Certifying the spin gap of the cation of p-quinone methide in the Pariser–Parr–Pople model

The neutral parent is C₇H₆O, with the SMILES C=C1C=CC(=O)C=C1. Its eight heavy atoms, numbered in that order, have one π orbital each, and the eight bonds are 1–2–3–4–5–6, 7–8, 2–8 and 5–7. The Hamiltonian is H = −t Σ hᵢⱼ + Σ εᵢnᵢ + U Σ nᵢ↑nᵢ↓ + Σ Vᵢⱼ(nᵢ − 1)(nⱼ − 1), where hᵢⱼ = Σσ (c†ᵢσ cⱼσ + h.c.) hops along a bond. Here t = 2.4 eV and U = 8 eV. The site energy εᵢ is −4 eV on oxygen 6, and 0 elsewhere. The geometry is idealized as flat, with bonds of 1.4 Å, regular rings and radial bonds from the rings. The last sum has each pair of atoms once. At r Å apart, Vᵢⱼ is the screened form U/(2√(1 + 0.6117r²)) rounded to 0.01 eV, which at the shortest distances gives 2.70 eV at 1.40 Å, 1.87 eV at 2.42 Å and 1.66 eV at 2.80 Å.

For seven π electrons in this finite lattice model, E(S) is the lowest energy with total spin S. Which spin lies lowest, and by how much?

Bounds are rounded outwards (lower ones down, upper ones up). Gaps and percentages come from the rounded numbers.

The Hückel levels are −5.852, −4.505, −2.400, −2.242, 0.192, 2.400, 3.280 and 5.126 eV, so seven free electrons leave an open shell, with one in the orbital at −2.242 eV. Atom by atom, the frontier orbital is (0.41, 0.38, −0.03, −0.41, −0.35, 0.48, −0.41, −0.03) at −2.242 eV.

S | multiplets | free electrons | E(S) ≤ (numerical eigenvector)
1/2 | 2,352 | −27.76 | −20.597
3/2 | 1,344 | −25.16 | −18.976
5/2 | 216 | −18.26 | −14.682
7/2 | 8 | −9.13 | −9.125

The trial states suggest Δ = E(3/2) − E(1/2) ≈ 1.621 eV, but a positive lower bound on Δ needs a lower bound on E(3/2) above −20.597 eV. We minimize ⟨H⟩ over moments for which ⟨A†B⟩ is a positive semidefinite matrix, and verify the dual solution in interval arithmetic. The sector enters as ⟨A†Z⟩ = 0 for Z = Σnᵢ − 7 and the total Sᶻ − S and S⁺, which annihilate a multiplet's top state. Moments are averaged over the symmetry (3↔8, 4↔7). Rung 0 draws A and B from 1, cᵢσ, nᵢ, nᵢ↑nᵢ↓, cᵢ↑cᵢ↓ and the spins Sᵢ, and each later rung adds a family, all together with adjoints, spin-rotated images and i ↔ j.

rung | added | moments | seconds | E(1/2) ≥ | E(3/2) ≥ | Δ ≥ | Δ ≤
0 | – | 246 and 246 | 0.3 | −27.241 | −24.320 | −3.723 | 8.265
1 | nᵢ↓cᵢ↑ on the 8 atoms | 350 and 350 | 0.3 | −22.495 | −20.658 | −0.061 | 3.519
2 | c†c and cc on all 28 pairs (the D, Q and G conditions) | 1906 and 1906 | 34 | −20.887 | −19.110 | 1.487 | 1.911
3 | Sᶻᵢcⱼ↑ + S⁻ᵢcⱼ↓ on the 8 bonds | 2120 and 2120 | 46 | −20.858 | −19.108 | 1.489 | 1.882
4 | nᵢcⱼ↑ on the 8 bonds | 2516 and 2516 | 54 | −20.837 | −19.093 | 1.504 | 1.861
5 | c†ⱼ↓cᵢ↑cᵢ↓ on the 8 bonds | 3054 and 3054 | 76 | −20.793 | −19.076 | 1.521 | 1.817
6 | Sᶻᵢcₖ↑ + S⁻ᵢcₖ↓ on the 10 pairs i, k two bonds apart | 3948 and 3948 | 139 | −20.754 | −19.063 | 1.534 | 1.778

Rung 2 is the first to prove Δ > 0, and the last bracket is 15% as wide as the expected gap. For the other spins, rung 0 without the condition on S⁺ gives E(S) ≥ −18.316 eV for all S ≥ 5/2. So the ground state is a doublet, and these bounds put every other spin at least 1.534 eV higher. Here the sectors are small enough for verified Cholesky factorizations of H − E. With the numerical eigenvectors they give −20.5979 ≤ E(1/2) ≤ −20.5978 eV and −18.9770 ≤ E(3/2) ≤ −18.9769 eV, so 1.6208 ≤ Δ ≤ 1.6210 eV. The differences of each rung's two lower bounds, 1.837, 1.777, 1.750, 1.744, 1.717 and 1.691 eV from rung 1 on, are only estimates. At rung 3, a rotation-invariant mixture with only ⟨S²⟩ ≥ 15/4 has 887 moments and gives E(3/2) ≥ −19.593 eV, a loss of 0.485 eV. Keeping Sᶻ = 3/2 but dropping the condition on S⁺ gives −19.111 eV, a loss of 0.003 eV.

Some uncertified moments at rung 6, beside the symmetry-averaged trial states', are:

moment | S = 1/2, optimum | S = 1/2, trial | S = 3/2, optimum | S = 3/2, trial
⟨Sᶻ₁⟩ | 0.163 | 0.159 | 0.388 | 0.391
⟨Sᶻ₂⟩ | −0.002 | 0.002 | −0.016 | −0.023
⟨Sᶻ₃⟩ | −0.006 | −0.010 | 0.190 | 0.192
⟨Sᶻ₄⟩ | 0.072 | 0.074 | 0.216 | 0.220
⟨Sᶻ₅⟩ | −0.051 | −0.054 | −0.027 | −0.036
⟨Sᶻ₆⟩ | 0.259 | 0.266 | 0.344 | 0.343
⟨h₁₂⟩ | 1.250 | 1.269 | 0.894 | 0.898
⟨h₂₃⟩ | 0.907 | 0.901 | 1.085 | 1.098
⟨h₃₄⟩ | 1.359 | 1.393 | 0.796 | 0.787
⟨h₄₅⟩ | 0.878 | 0.873 | 1.039 | 1.046
⟨h₅₆⟩ | 1.208 | 1.222 | 1.024 | 1.043
electrons per orbital at −5.852 | 1.864 | 1.869 | 1.841 | 1.854
electrons per orbital at −4.505 | 1.819 | 1.831 | 1.811 | 1.821
electrons per orbital at −2.400 | 1.868 | 1.901 | 1.022 | 1.010
electrons per orbital at −2.242 | 1.086 | 1.083 | 1.163 | 1.162
electrons per orbital at 0.192 | 0.195 | 0.162 | 0.995 | 1.002